Moment bounds for a linear bridge between formally e_g¹ and e_g² ions

The cluster has five orbitals and five electrons, with model parameters in eV:
- ions A and B: orbitals z² and x²−y² at ε = −5, with x²−y² raised by 0.5; U = 6, J = 1
- ligand L: orbital z at ε = −3; U = 3
Each atom has Σ εᵢnᵢ + U Σ nᵢ↑nᵢ↓, plus Kanamori's (U − 5J/2)nᵢnⱼ − 2J Sᵢ·Sⱼ + J(c†ᵢ↑c†ᵢ↓cⱼ↓cⱼ↑ + h.c.) for each pair of its orbitals. The hopping −t Σσ (c†ᵢσ cⱼσ + h.c.) has t = 1 for A(z²)–L(z) and B(z²)–L(z).

E(S) is this finite model's lowest energy with total spin S, measured from −16 eV, the rounded minimum without hopping. Do high-degree operators on single atoms or bilinears between atoms give the better lower bound?

Bounds are rounded outwards (lower ones down, upper ones up, after a tiny safety margin that can shift even round values). Gaps and percentages come from the printed numbers, and those marked ≤ are rounded up.

Writing n(s) for n electrons with spin s, the interacting atoms have these lowest energies at and near their fillings:
- A and B: 1(1/2) at −5; 2(0) at −4.618; 2(1) at −6.5; 3(1/2) at −1.5
- L: 0(0) at 0; 1(1/2) at −3; 2(0) at −3

Without hopping, a lowest state has 2(1) on A, 1(1/2) on L and 2(1) on B, at −6.5 − 3 − 6.5. With it, numerical eigenvectors give E(1/2) ≤ −1.02110, E(3/2) ≤ −1.19477 and E(5/2) ≤ 0.0001. For certified lower bounds we minimize ⟨H⟩ over symmetric moments that make ⟨X†Y⟩ positive semidefinite for X and Y in one list for the whole cluster, in a state annihilated by Σnᵢ − 5, by the total Sᶻ − S and S⁺, and by operators that lead to an impossible sector. The list always has 1, c, c† and the bilinears within each atom.

One route adds the bilinears between atoms, which gives the D, Q and G conditions. The other makes each interacting atom's density matrix positive, and adds the spin-½ parts of its cubic operators c†cc and quintic ones c†c†ccc, with adjoints, in which just one orbital, a hopping one, appears an odd number of times. For example, with A's orbitals numbered in order, the commutator of c₁↑ with that atom's energy is −5c₁↑ + 6n₁↓c₁↑ + 3n₂↑c₁↑ + 4n₂↓c₁↑ − S⁻₂c₁↓ + c†₁↓c₂↓c₂↑. Spin dressing adds Sᶻc↑ + S⁻c↓, with an ion's spin and another atom's hopping electron.

constraints | moments for each S | seconds | E(1/2) ≥ | E(3/2) ≥ | gap/|E(3/2)|
atomic density matrices | 52, 52 | 0.3 | −2.829 | −2.494 | 109%
those + cubic | 98, 98 | 0.3 | −1.402 | −1.2225 | 2.3%
those + cubic + quintic | 174, 174 | 0.8 | −1.393 | −1.2194 | 2.1%
DQG | 91, 91 | 0.5 | −1.127 | −1.19478 | ≤0.01%
DQG + atomic density matrices | 96, 96 | 0.6 | −1.126 | −1.19478 | ≤0.01%
both routes | 200, 200 | 0.8 | −1.1077 | −1.19478 | ≤0.01%
both + spin dressing | 248, 248 | 1.7 | −1.0805 | −1.19478 | ≤0.01%

For the quartet, which hopping takes down to −1.19 eV, DQG ends within 0.01 meV, while the atomic route leaves 24.63 meV. The trial states put the doublet 173.67 meV above the quartet, and the table proves at least 114.27 meV. These are some uncertified optimal moments for S = 3/2, each rounded on its own, where a hop is Σσ (c†c + h.c.).

mean of | first row | with cubic | DQG | last row | trial state, symmetrized
electrons in A(z²) | 1.000 | 0.901 | 0.900 | 0.900 | 0.900
electrons in A(x²−y²) | 1.000 | 1.000 | 1.000 | 1.000 | 1.000
electrons in L(z) | 1.000 | 1.199 | 1.199 | 1.199 | 1.199
spin squared on A | 1.892 | 1.811 | 1.814 | 1.814 | 1.814
hop A(z²)–L(z) | 1.355 | 0.991 | 0.975 | 0.975 | 0.975
spin product of A and B | 0.465 | 0.757 | 0.848 | 0.848 | 0.848

Scaling every hopping changes the comparison as follows.

S | factor | E(S) ≤ | with cubic | gap | DQG | gap
1/2 | 0.25 | −0.0767 | −0.1184 | 54% | −0.0953 | 24%
1/2 | 0.5 | −0.2925 | −0.437 | 49% | −0.3467 | 19%
1/2 | 2 | −3.0993 | −3.783 | 22% | −3.218 | 3.8%
1/2 | 4 | −8.1434 | −9.042 | 11% | −8.2201 | 0.94%
3/2 | 0.25 | −0.095232 | −0.0970 | 1.9% | −0.095234 | ≤0.01%
3/2 | 0.5 | −0.35686 | −0.3661 | 2.6% | −0.35687 | ≤0.01%
3/2 | 2 | −3.42085 | −3.4668 | 1.3% | −3.42086 | ≤0.01%
3/2 | 4 | −8.56878 | −8.6074 | 0.45% | −8.56879 | ≤0.01%